Sums of squares for the gap of a 5-state chain with a matrix-product ground state

On an infinite chain with the states |0⟩, |1⟩, |2⟩, |3⟩, |4⟩, Ω has amplitudes ⋯A(s₁)A(s₂)⋯, where
A(0) = [[0,1,0], [0,0,−1], [1,0,0]]
A(1) = [[0,0,0], [0,0,1], [1,0,0]]
A(2) = [[1,0,0], [0,−1,0], [0,0,1]]
A(3) = [[0,0,0], [0,0,0], [0,1,0]]
A(4) = [[0,0,1], [−1,0,0], [0,−1,0]]
In H = Σhᵢ, each h = P₁ + P₂ + 3P₃ + 3P₄ acts on 2 adjacent sites. The P's project on the spans of these orthogonal vectors (squared norms in brackets):
P₁: φ₁ = |33⟩ (1)
P₂: φ₂ = |00⟩ + |24⟩ (2); φ₃ = |23⟩ + |32⟩ (2); φ₄ = |01⟩ + |10⟩ − |11⟩ − |42⟩ (4); φ₅ = |01⟩ − |10⟩ + |11⟩ + |23⟩ − |32⟩ − |42⟩ (6); φ₆ = 6|00⟩ + 11|01⟩ + 7|10⟩ + 17|11⟩ − 10|23⟩ − 6|24⟩ + 10|32⟩ + |42⟩ (732)
P₃: φ₇ = |02⟩ − |44⟩ (2); φ₈ = |12⟩ − |20⟩ + |43⟩ (3); φ₉ = |02⟩ + |20⟩ − |21⟩ + 2|34⟩ + |43⟩ + |44⟩ (9); φ₁₀ = |02⟩ − 2|12⟩ − 4|21⟩ − 4|34⟩ + 2|43⟩ + |44⟩ (42)
P₄: φ₁₁ = |03⟩ + |13⟩ (2); φ₁₂ = |30⟩ + |31⟩ (2); φ₁₃ = |03⟩ − |13⟩ + |22⟩ − |40⟩ (4); φ₁₄ = 2|04⟩ + 2|14⟩ + |30⟩ − |31⟩ + 2|41⟩ (14); φ₁₅ = |22⟩ + 2|30⟩ − 2|31⟩ + |40⟩ − 2|41⟩ (14); φ₁₆ = 7|03⟩ + 12|04⟩ − 7|13⟩ − 16|14⟩ − 3|22⟩ + 11|40⟩ + 4|41⟩ (644)
Bound the bulk gap Δ.

All bounds are rounded outwards (lower ones down, upper ones up). The percentage width comes from the printed bounds.

The entries of A(s₁)A(s₂) give the 2-site states that occur in Ω:
(1,1): −|04⟩ + |22⟩ + |40⟩ + |41⟩
(1,2): −|02⟩ + |20⟩ + |43⟩ − |44⟩
(1,3): −|00⟩ + |01⟩ + |24⟩ + |42⟩
(2,1): −|00⟩ − |01⟩ + |10⟩ + |11⟩ + |24⟩ − |42⟩
(2,2): −|03⟩ + |04⟩ + |13⟩ − |14⟩ + |22⟩ − |40⟩
(2,3): −|02⟩ + |12⟩ + |20⟩ − |21⟩ − |44⟩
(3,1): |02⟩ + |12⟩ + |20⟩ + |21⟩ − |34⟩ + |44⟩
(3,2): |00⟩ + |10⟩ + |23⟩ − |24⟩ − |32⟩ + |42⟩
(3,3): |04⟩ + |14⟩ + |22⟩ − |30⟩ + |31⟩ + |40⟩ − |41⟩
They span 9 of 25 dimensions. Products of length 2 span all 3×3 matrices and 3 sites have exactly 9 zero-energy states. So on any longer stretch those differ only by their end indices, and Ω is the infinite chain's only one.

The transfer map E(X) = ΣA(s)XA(s)ᵀ is [[1,1,1], [1,1,2], [2,2,1]] on X₁₁,X₂₂,X₃₃ and [[−1,−1,−1], [1,−1,0], [1,−1,1]] on X₁₂,X₂₃,X₃₁ (likewise transposed). From (x + 1)x(x − 4)(x³ + x² + x − 2)² = 0 its top eigenvalue is λ = 4, with left eigenvector L = diag(1, 1, 1) and right R = diag(5, 7, 8). The next in modulus is 1.57e^(±0.70πi), so the correlation length is 1.07.

Upper bound. Superpose, with phases zˣ = e^(ikx), the states in which site x has B in place of A, where B(0) = 3e₂₂, B(1) = −e₂₂ − 2e₃₃, B(2) = −2e₁₃ + 2e₂₁, B(3) = 0, B(4) = −e₁₂ + 3e₂₃ in matrix units eᵢⱼ. A term of H feels only the copies with B under it, and each φ with N ≠ 0 contributes:
φ | N = ⟨φ|BA + zAB⟩ | weight × tr(N†LNR)/‖φ‖²
φ₂ | (2+2z)e₁₂ + (−1−3z)e₂₃ | 68 + 52 cos k
φ₃ | −2e₁₂ + 2ze₃₁ | 24
φ₄ | (−1−z)e₁₂ + (2+2z)e₂₃ + 2ze₃₁ | 49/2 + (39/2) cos k
φ₅ | (−3−z)e₁₂ + (−2−2z)e₂₃ | 67/3 + (53/3) cos k
φ₆ | (9+13z)e₁₂ + (−4+8z)e₂₃ + (−48+18z)e₃₁ | 7765/366 − (3757/366) cos k
φ₇ | (−1+2z)e₁₁ − ze₂₂ + ze₃₃ | 60 − 30 cos k
φ₈ | 2e₁₁ + (2+3z)e₂₂ + (−2−2z)e₃₃ | 175 + 148 cos k
φ₉ | (1+2z)e₁₁ + (−1−3z)e₂₂ + 3ze₃₃ | 167/3 + (62/3) cos k
φ₁₀ | (9+2z)e₁₁ + (−2−3z)e₂₂ + (4−5z)e₃₃ | 422/7 − 4 cos k
φ₁₁ | −2e₃₂ | 42
φ₁₂ | 2ze₃₂ | 42
φ₁₃ | (−3−2z)e₁₃ + (−1−2z)e₂₁ + (2+3z)e₃₂ | 165 + 150 cos k
φ₁₄ | (−2+2z)e₁₃ + 2e₂₁ + (4+2z)e₃₂ | 48 + (72/7) cos k
φ₁₅ | (1+2z)e₁₃ + (−1−2z)e₂₁ + 3ze₃₂ | 192/7 + (78/7) cos k
φ₁₆ | (13+34z)e₁₃ + (−13+6z)e₂₁ + (−18−25z)e₃₂ | 13701/161 + (9444/161) cos k
The sum 920.5 + 443.7 cos k, over λ²tr(LR) = 320, is the energy per site: 2.183 at k = 2π/3. Copies 0,1,2,3 sites apart overlap by 233/80, 33/320, −729/1280, 123/640, and the Fourier sum of all overlaps is the squared norm per site, 3.832. So Δ ≤ 0.570. The single mode Σₓe^(ikx)(Oₓ − ⟨O⟩)Ω with O = |2⟩⟨0| and k = π gives 1.73. Optimizing B on 1, 2, 3 sites (36, 180, 900 parameters, 7 s) gives Δ ≤ 0.430, 0.363, 0.353 at k = 11π/16.

Lower bounds. Let εₘ be the least nonzero level of m consecutive terms with open ends. Terms more than 1 apart commute, so their products are ≥ 0, and ‖h‖ ≤ 3. Squaring the block and adding its translates, as Knabe did, then gives Δ ≥ (mεₘ − 3)/(m − 1), which no length below makes positive. More flexibly, a semidefinite program makes Σᵢⱼhᵢhⱼ/(m − |i − j|) − γΣhᵢ/m + Y⊗1 − 1⊗Y ≥ 0 on the block, where Y acts on the excited states of m − 1 terms, within each class of strings that they connect. Over all translates Y cancels and only distant products are missing, so H² ≥ γH and Δ ≥ γ.
m | largest matrix | εₘ ≥ | unknowns in Y | γ | seconds
2 | 42 | 0.2766 | 47 | fails (≈ −1.0) | 0.07
3 | 209 | 0.3062 | 2264 | 0.184 | 6

What mattered at m = 3. Each version of that inequality is limited by a worst block state (uncertified), whose products at distance 0, 1, … add up to about the best γ, in units of its energy. With Y = 0 it has 35, 54, 11% of its energy on successive terms, whereas Y forces equal shares.
version | % of its energy in the leading parts of h | products by distance | γ
Y = 0 | P₄: 39, P₃: 39, P₂: 21, P₁: 1 | 2.566, −3.301, 0.175 | none
no products beyond distance 1 | P₄: 35, P₃: 33, P₂: 30, P₁: 2 | 2.366, −2.750 | none
full | P₂: 36, P₄: 33, P₃: 28, P₁: 3 | 2.234, −2.212, 0.163 | 0.184
The best trial state puts 4, 34, 27, 35% of its energy in P₁, P₂, P₃, P₄.

So 0.184 ≤ Δ ≤ 0.353, a width of 48% of the upper bound. A ring of 6 sites has gap 0.352 (uncertified).